Counting the bound states of the Morse potential

In the continuum in three dimensions, H = −∇² + V(r) (ħ = 1, mass ½), with V(r) = 20(2e^(−2r) − 2e^(−r)). For E = 0, −2 and −5, limit the number N(ℓ) of levels below E with angular momentum ℓ, and the total Σ(2ℓ + 1)N(ℓ).

Limits and their constants are rounded outwards to the digits shown (lower ones down, upper ones up), before being turned into whole counts. The tables' limits and the percentages come from the printed numbers.

In t = ln r, N(ℓ) counts the levels of −d²/dt² − q below −λ², where λ = ℓ + ½ and q = r²(E − V). At E = 0, q = 40r²(1 − e^(−r))e^(−r), which peaks at r ≈ 2.3. As q ≤ 19.1 ≤ 4.5², only ℓ ≤ 3 can count (Hardy). Each nodal interval needs its own share of ∫q₊^p dt, where q₊ = max(q, 0) (Bargmann for p = 1, otherwise Glaser–Martin–Grosse–Thirring):
∫q₊ dt = 30, times 1/2, gives N ≤ 15.00/λ
∫q₊² dt = 21625/54 ≈ 400.46, times 3/16, gives N ≤ 75.09/λ³
∫q₊⁴ dt ≈ 102660, times 945/8192, gives N ≤ 11850/λ⁷
Solvable wells in t, with y ∝ r^b, give both limits. Pöschl and Teller's c + Ay/(1 + y)² has ⌈(√(A + b²/4) − 2√(λ² − c))/b − ½⌉ levels. A negative count means none. Interval arithmetic proves:
(a) Aimed at ℓ = 2, y = (r/2.1)² allows q ≥ −5.89 + 96y/(1 + y)², so N ≥ ⌈4.424 − √(λ² + 5.89)⌉.
(b) Aimed at ℓ = 0, y = (r/1.9)^(5/2) allows q ≥ −1.09 + 72y/(1 + y)², so N ≥ ⌈2.930 − 4√(λ² + 1.09)/5⌉.
(c) Aimed at ℓ = 2, y = (r/2.2)^(5/2) allows q ≤ 1.58 + 72y/(1 + y)², so N ≤ ⌈2.931 − 4√(λ² − 1.58)/5⌉ for λ² > 1.58.
(d) Aimed at ℓ = 0, y = (r/2.1)^(5/2) allows q ≤ 0.09 + 88y/(1 + y)², so N ≤ ⌈3.286 − 4√(λ² − 0.09)/5⌉.
The table has the three integral limits that depend on λ, which are to be rounded down, and the lettered ones, which are to be rounded up. Then come the range that all the limits prove, and the true N from a validated node count.
ℓ | p=1 | p=2 | p=4 | (a) | (b) | (c) | (d) | proved | N
0 | 30.0 | 601 | 1520000 | 1.94 | 2.003 | none | 2.97 | 3 | 3
1 | 10.0 | 22.3 | 694 | 1.57 | 1.46 | 2.28 | 2.12 | 2–3 | 2
2 | 6.00 | 4.81 | 19.5 | 0.93 | 0.76 | 1.21 | 1.31 | 1–2 | 2
3 | 4.29 | 1.76 | 1.85 | 0.16 | 0.008 | 0.32 | 0.50 | 1 | 1
The total, 26, is bracketed by 3 + 6 + 5 + 7 = 21 and 3 + 9 + 10 + 7 = 29. For ℓ ≤ 3, Bargmann alone allows 118, and all the integrals 87. Numerically, as λ rises from ½, N drops at λ ≈ 1.250, 2.595 and 3.816. These have Σλ ≈ 7.661 and Σλ³ ≈ 74.996, which are 51% and 99.9% of their Lieb–Thirring limits, 15.00 and 75.09.

At E = −2, q = 2r²(−1 + 20e^(−r) − 20e^(−2r)), which peaks at r ≈ 1.7 and vanishes at 0.0542 and 2.94. As q ≤ 11.49 ≤ 3.5², only ℓ ≤ 2 can count. The integrals are about 13.218, 107.95 and 10125, so N ≤ 6.609/λ, 20.241/λ³ and 1168/λ⁷.
Morse's c + A(2y − y²) has ⌈(√A − √(λ² − c))/|b| − ½⌉ levels.
(a) Aimed at ℓ = 2, y = r/1.7 allows q ≥ −12.69 + 24(2y − y²), so N ≥ ⌈4.398 − √(λ² + 12.69)⌉.
(b) Aimed at ℓ = 0, y = (r/1.8)^(3/2) allows q ≥ −1.38 + 12(2y − y²), so N ≥ ⌈1.809 − 2√(λ² + 1.38)/3⌉.
(c) Aimed at ℓ = 2, y = (r/1.6)³ allows q ≤ 0.88 + 44y/(1 + y)², so N ≤ ⌈1.767 − 2√(λ² − 0.88)/3⌉ for λ² > 0.88.
(d) Aimed at ℓ = 0, y = (r/1.5)³ allows q ≤ 0.15 + 52y/(1 + y)², so N ≤ ⌈1.956 − 2√(λ² − 0.15)/3⌉.
ℓ | p=1 | p=2 | p=4 | (a) | (b) | (c) | (d) | proved | N
0 | 13.3 | 162 | 150000 | 0.80 | 0.95 | none | 1.75 | 1–2 | 2
1 | 4.41 | 5.998 | 68.4 | 0.53 | 0.53 | 0.99 | 0.99 | 1 | 1
2 | 2.65 | 1.30 | 1.92 | 0.04 | −0.04 | 0.23 | 0.31 | 1 | 1
The total, 10, is bracketed by 1 + 3 + 5 = 9 and 2 + 3 + 5 = 10.

At E = −5, q = 5r²(−1 + 8e^(−r) − 8e^(−2r)), which peaks at r ≈ 1.3 and vanishes at 0.158 and 1.92. As q ≤ 4.97 ≤ 2.5², only ℓ ≤ 1 can count. The integrals are about 4.7189, 16.687 and 291.90, so N ≤ 2.360/λ, 3.129/λ³ and 33.68/λ⁷.
(a) Aimed at ℓ = 0, y = (r/1.3)² allows q ≥ −0.33 + 5.2(2y − y²), so N ≥ ⌈0.640 − √(λ² + 0.33)/2⌉.
(b) Aimed at ℓ = 1, y = (r/1.2)⁴ allows q ≤ 0.86 + 17.2y/(1 + y)², so N ≤ ⌈0.652 − √(λ² − 0.86)/2⌉ for λ² > 0.86.
(c) Aimed at ℓ = 0, y = (r/1.1)⁴ allows q ≤ 0.18 + 26y/(1 + y)², so N ≤ ⌈0.870 − √(λ² − 0.18)/2⌉.
ℓ | p=1 | p=2 | p=4 | (a) | (b) | (c) | proved | N
0 | 4.72 | 25.1 | 4320 | 0.25 | none | 0.74 | 1 | 1
1 | 1.58 | 0.93 | 1.98 | −0.17 | 0.07 | 0.16 | 0 | 0
The total is exactly 1.